The 0–0 Franck–Condon factor for ¹¹B³¹P → ¹¹B³¹P⁺

In the photoionization of ¹¹B³¹P, each electronic state has a vibrational Hamiltonian H = −B d²/dρ² + V on ρ = r/rₑ > 0, where r is the bond length and z = 1 − 1/ρ. In cm⁻¹, for the reduced mass 8.1223 u, without rotation or electron spin:

¹¹B³¹P (³Π): rₑ = 1.754 Å, B = 0.6746, V = 331000z² − 326000z³ − 599000z⁴ − 157000z⁵ + 8500000z⁶, fitted to CCSD(T)/def2-TZVPP energies from 1.51 to 2.12 Å.
¹¹B³¹P⁺ (⁴Σ⁻): rₑ = 1.871 Å, B = 0.5929, V = 211400z² − 397000z³ − 375000z⁴ + 421000z⁵ + 3900000z⁶, fitted to CCSD(T)/def2-TZVPP energies from 1.61 to 2.35 Å.

Outside those ranges each V is only made to keep a single well. These rounded numbers define the problem. Use energy bounds to enclose q, the squared overlap in r of the two exact ground states. All claims are about this model, not about experiment.

Bounds, including any figure marked "at least", are rounded outwards (lower ones down, upper ones up), with Eckart's ε − L and α rounded up, and β − L down. Percentages, ratios and ⟨V⟩ (as ε less the kinetic energy) come from the printed numbers, but ε − L for several functions does not.

If a trial state has energy ε, and L ≤ E₀ and ε < β ≤ E₁, then Eckart's inequality limits its angle α from the ground state: sin²α ≤ (ε − L)/(β − L), in radians. A better L is Temple's, ε − σ²/(β − ε), where σ² is the energy variance. Kratzer's potential D(z − η)² supplies a first L, and β, through its levels D(1 − η)²(1 − g/n²), with g = D/B and n = v + ½ + √(g + ¼).

For ¹¹B³¹P, V ≥ 242000(z − 0.0004)² − 0.15 (g = 358730) gives L = 403.2, and V ≥ 243000(z − 0.001)² − 1 gives β = 1206.8. The state ρ^697.74 exp(−696ρ) has kinetic energy 0.6746·696²/1394.48 = 234.343 and ⟨V⟩ ≈ 236.283, so ε ≤ 470.626. Then sin²α ≤ 67.5/803.6, and α ≤ 0.295. Its energy variance is 234.8, so Temple's bound is L = 470.306, which gives sin²α ≤ 0.320/736.4 and α ≤ 0.0209. On a grid, uncertified, α = 0.0055.

For ¹¹B³¹P⁺, V ≥ 100640z² (g = 169740) gives L = 243, and V ≥ 100000z² gives β = 726.6. The state ρ^592.4 exp(−590ρ) has kinetic energy 0.5929·590²/1183.8 = 174.34 and ⟨V⟩ ≈ 176.90, so ε ≤ 351.24. Then sin²α ≤ 109/483.6, and α ≤ 0.495. Its energy variance is 556.1, so Temple's bound is L = 349.74, which gives sin²α ≤ 1.50/376.8 and α ≤ 0.0632. On a grid, uncertified, α = 0.012.

In r the trial states decay as exp(−396.80730r) and exp(−315.33939r), and peak at 1.7584 and 1.8786 Å. With I(n, k) = Γ(n)/kⁿ their overlap is

I(1291.14, 712.14669)/√(I(1396.48, 793.6146)·I(1185.8, 630.67878)) ≈ 0.49449 ≈ cos 1.05355.

Angles between states obey the triangle inequality, so with Temple's bounds the exact states are 1.05355 ± 0.0841 apart, and 0.17 ≤ q ≤ 0.33. The table's later rows mix in neighbouring powers of ρ, equally on both sides, and θ is the angle between the two trial states.

functions | L from | ε − L of ¹¹B³¹P | α of ¹¹B³¹P | ε − L of ¹¹B³¹P⁺ | α of ¹¹B³¹P⁺ | θ | q | width/0.24405 | time
1 | Kratzer | 67.5 | 0.295 | 109 | 0.495 | 1.0535 | [0.00, 0.94] | 385% | –
1 | Temple | 0.320 | 0.0209 | 1.50 | 0.0632 | 1.05355 | [0.17, 0.33] | 66% | 5 ms
3 | Temple | 0.318 | 0.0208 | 1.48 | 0.0628 | 1.05393 | [0.17, 0.32] | 61% | 7 ms
5 | Temple | 0.000124 | 0.000411 | 0.00336 | 0.00300 | 1.054277 | [0.2409, 0.2469] | 2.5% | 10 ms
7 | Temple | 1.43×10⁻⁵ | 0.000140 | 0.000334 | 0.000943 | 1.054266 | [0.2429, 0.2449] | 0.82% | 20 ms
9 | Temple | 3.65×10⁻⁸ | 7.05×10⁻⁶ | 9.54×10⁻⁶ | 0.000160 | 1.0542644 | [0.24376, 0.24405] | 0.12% | 30 ms

Three functions gain almost nothing over one. From 1 to 9 functions the sum of Temple's two gaps shrinks 190000-fold, but that of the angles, which go as their square roots, only 500-fold. In the last row ¹¹B³¹P⁺ contributes 96% of the total. Harmonic states exp(−a(r − rₑ)²/2), with a₁ = 227.684 and a₂ = 170.575 Å⁻² and centres 0.117 Å apart, would give q = [2√(a₁a₂)/(a₁ + a₂)]·exp(−0.117²a₁a₂/(a₁ + a₂)) ≈ 0.2605, too high by at least 0.016. In the Franck–Condon approximation, at least 75.5% of the transitions leave ¹¹B³¹P⁺ vibrationally excited. The nine functions put the zero-point energies in [470.54163, 470.54164] and [350.96260, 350.96262], so it changes by an amount in [−119.5791, −119.5790] cm⁻¹.

Gaps and ratios use the printed bounds unless stated. Intermediate decimals and uncertified values are each rounded from full precision.